Bose–Hubbard model on the kagome bilayer at fixed chemical potential: moment bootstrap

Each site of the infinite kagome bilayer (one layer directly above the other) holds any number of bosons, n = b†b. A site has 4 in-plane bonds and 1 interlayer bond.
H = −Σ_in-plane (b_i†b_j + h.c.) − 2 Σ_interlayer (b_i†b_j + h.c.) + 10 Σ n_i(n_i − 1) − 9 Σ n_i.
Bound e, the lowest energy per site over all particle numbers.

Bounds and proved ranges are rounded outwards (lower ends down, upper ends up). Gaps come from the rounded bounds.

For a first lower bound, dropping (b_i − b_j)†(b_i − b_j) ≥ 0 from every bond leaves 10n(n − 1) − 15n on each site. For n = 0, 1, 2, … this convex function starts 0, −15, −10, 15, so e ≥ −15.

Trial states give the upper bounds −10.02 from a mean-field product with ⟨n⟩ = 1.09 and |⟨b⟩| = 0.81; −10.16 from a product of clusters of 4 sites.

The bootstrap works with the moments of a large periodic lattice's ground state, which stays a ground state when averaged over the space group, complex conjugation and the global phase. Let 1 be a neighbour of site 0 across an in-plane bond and 2 be a neighbour across an interlayer bond, and average over the choices. Then
e = −9⟨n⟩ + 10⟨b†²b²⟩ − 4⟨b₀†b₁⟩ − 2⟨b₀†b₂⟩.
Minimizing this under constraints that the ground state obeys gives a lower bound. For any operators O, the matrix ⟨O†O′⟩ is positive (positivity), and ⟨[H, O]⟩ = 0 (stationarity). As no O can lower the energy, the matrix G(O, O′) = ½⟨O†[H, O′] + O′†[H, O]⟩ is positive too (stability). For example,
G(b, b) = 9⟨n⟩ − 20⟨b†²b²⟩ + 4⟨b₀†b₁⟩ + 2⟨b₀†b₂⟩
G(b†, b†) = −9 + 31⟨n⟩ + 20⟨b†²b²⟩ − 4⟨b₀†b₁⟩ − 2⟨b₀†b₂⟩
G(n, n) = 4⟨b₀†b₁⟩ + 2⟨b₀†b₂⟩
G(b², b²) = −2⟨b†²b²⟩ − 40⟨b†³b³⟩ + 8⟨b₀†²b₀b₁⟩ + 4⟨b₀†²b₀b₂⟩
G(b†b², b†b²) = −11⟨b†²b²⟩ − 51⟨b†³b³⟩ − 20⟨b†⁴b⁴⟩ + 8⟨b₀†²b₀b₁⟩ + 4⟨b₀†²b₀b₂⟩ + 4⟨b₀†³b₀²b₁⟩ + 2⟨b₀†³b₀²b₂⟩
G(b†², b†²) = 4 + 248⟨n⟩ + 242⟨b†²b²⟩ + 40⟨b†³b³⟩ − 16⟨b₀†b₁⟩ − 8⟨b₀†b₂⟩ − 8⟨b₀†²b₀b₁⟩ − 4⟨b₀†²b₀b₂⟩
G(b, b†b²) = −11⟨b†²b²⟩ − 20⟨b†³b³⟩ + 4⟨b₀†²b₀b₁⟩ + 2⟨b₀†²b₀b₂⟩

The first rung is positivity for the operators 1, b₀², b₀³, and b, b† and n on site 0 and its 5 neighbours. Later rungs add stationarity and stability, which grow with the moments in use, and these groups of operators with their adjoints (not counting any that the first rung has):
hops (10 operators): b_i†b_j, n_j on bonds at site 0
far (24 operators): b within two steps
cubics (52 operators): b_i, n_i b_i, n_i b_j, b_i†b_j² on the hops' bonds
pairs (21 operators): b_i², b_i b_j there
quartics (31 operators): b_i†²b_i², b_i†²b_i b_j, n_i n_j there
integers: ⟨O†(n₀ − m)(n₀ − m − 1)O′⟩ is positive, for m = 0…3 and O of degree 2 or less
Each dual certificate is checked in interval arithmetic. Its residual is controlled by a priori bounds ⟨b†ᵏbᵏ⟩ ≤ 1.8, 1.4, 0.61, 0.42, … for k = 1, 2, …, which follow from G(bᵏ, bᵏ) ≥ 0.

Each row keeps the earlier constraints. Where there was a choice, the first column shows the gap that each candidate would leave, and the best was taken. Gaps to −10.16 are relative to the size of the best trial state's hopping energy, which is 3.91.
gap if added | added | moments | largest matrix | e ≥ | gap | seconds (other candidates excluded)
– | first rung | 13 | 7 | −15.63 | 140% | 0.03
– | stationarity and stability | 23 | 7 | −15.63 | 140% | 0.03
hops 29%, far 140%, cubics 35%, pairs 140%, quartics 95%, integers 124% | hops | 122 | 17 | −11.31 | 29% | 0.08
far 29%, cubics 22%, pairs 25%, quartics 17%, integers 29% | quartics | 300 | 48 | −10.83 | 17% | 0.3
far 17%, cubics 15%, pairs 17%, integers 16% | cubics | 804 | 48 | −10.75 | 15% | 2
far 12%, pairs 15%, integers 15% | far | 1121 | 48 | −10.64 | 12% | 4
pairs 12%, integers 12% | integers | 1121 | 48 | −10.63 | 12% | 5
– | pairs | 1121 | 48 | −10.62 | 12% | 4
The last rung has 106 stationarity equations. Its gap is 25% without stability, 22%* without quartics, 18% without hops, 16% without cubics, 15% without far and still 12% without any one of integers, stationarity or pairs. An asterisk means that the solver stalled short of the optimum, and the entry is the best that was certified with those constraints or some of them.

Some optimal moments of the first and last rungs follow. They are uncertified, and quantities at an optimum use their unrounded values. Extremizing a moment on the last rung, with the energy held below the best trial state's, proves a range for it. A dash marks a first-rung moment that isn't in e, or a range that wasn't calculated.
moment | first rung | last rung | proved range
⟨n⟩ | 1.25 | 1.09 | 0.97 to 1.19
⟨b†²b²⟩ | 0.31 | 0.34 | 0.11 to 0.50
⟨b₀†b₁⟩ | 1.25 | 0.68 | 0.32 to 0.82
⟨b₀†b₂⟩ | 1.250 | 0.732 | –
⟨n₀n₁⟩ | – | 1.162 | –
⟨b†³b³⟩ | – | 0.024 | –
At the last optimum, G(b, b†b²)² ≤ G(b, b) G(b†b², b†b²) reads 1.25² ≤ 7.22 × 1.37. The bounds leave open whether the density is exactly 1. In all, −10.62 ≤ e ≤ −10.16. Fitted to the last rung's moments, the operator A ≈ b₀ + 2.15n₀b₀ − 0.29 Σ_in-plane b_j − 0.77 Σ_interlayer b_j + 0.073n₀ Σ_in-plane b_j + 0.076n₀ Σ_interlayer b_j − 0.1 Σ_in-plane n_j b_j − 0.89 Σ_interlayer n_j b_j has ⟨A†A⟩ = 0.0019 before rounding, against 1.1 for its first term alone, so its square is a nearly tight constraint.

With stationarity, stability, hops, quartics and cubics added, at other chemical potentials:
coefficient of Σ n | e ≥ | trial state's e | ⟨n⟩
1 | −1.86 | −1.52 | 0.42 to 0.77
−4 | −5.83 | −5.22 | 0.72 to 1.05
−14 | −16.85 | −16.18 | 1.13 to 1.56
−19 | −24.42 | −23.56 | 1.40 to 1.83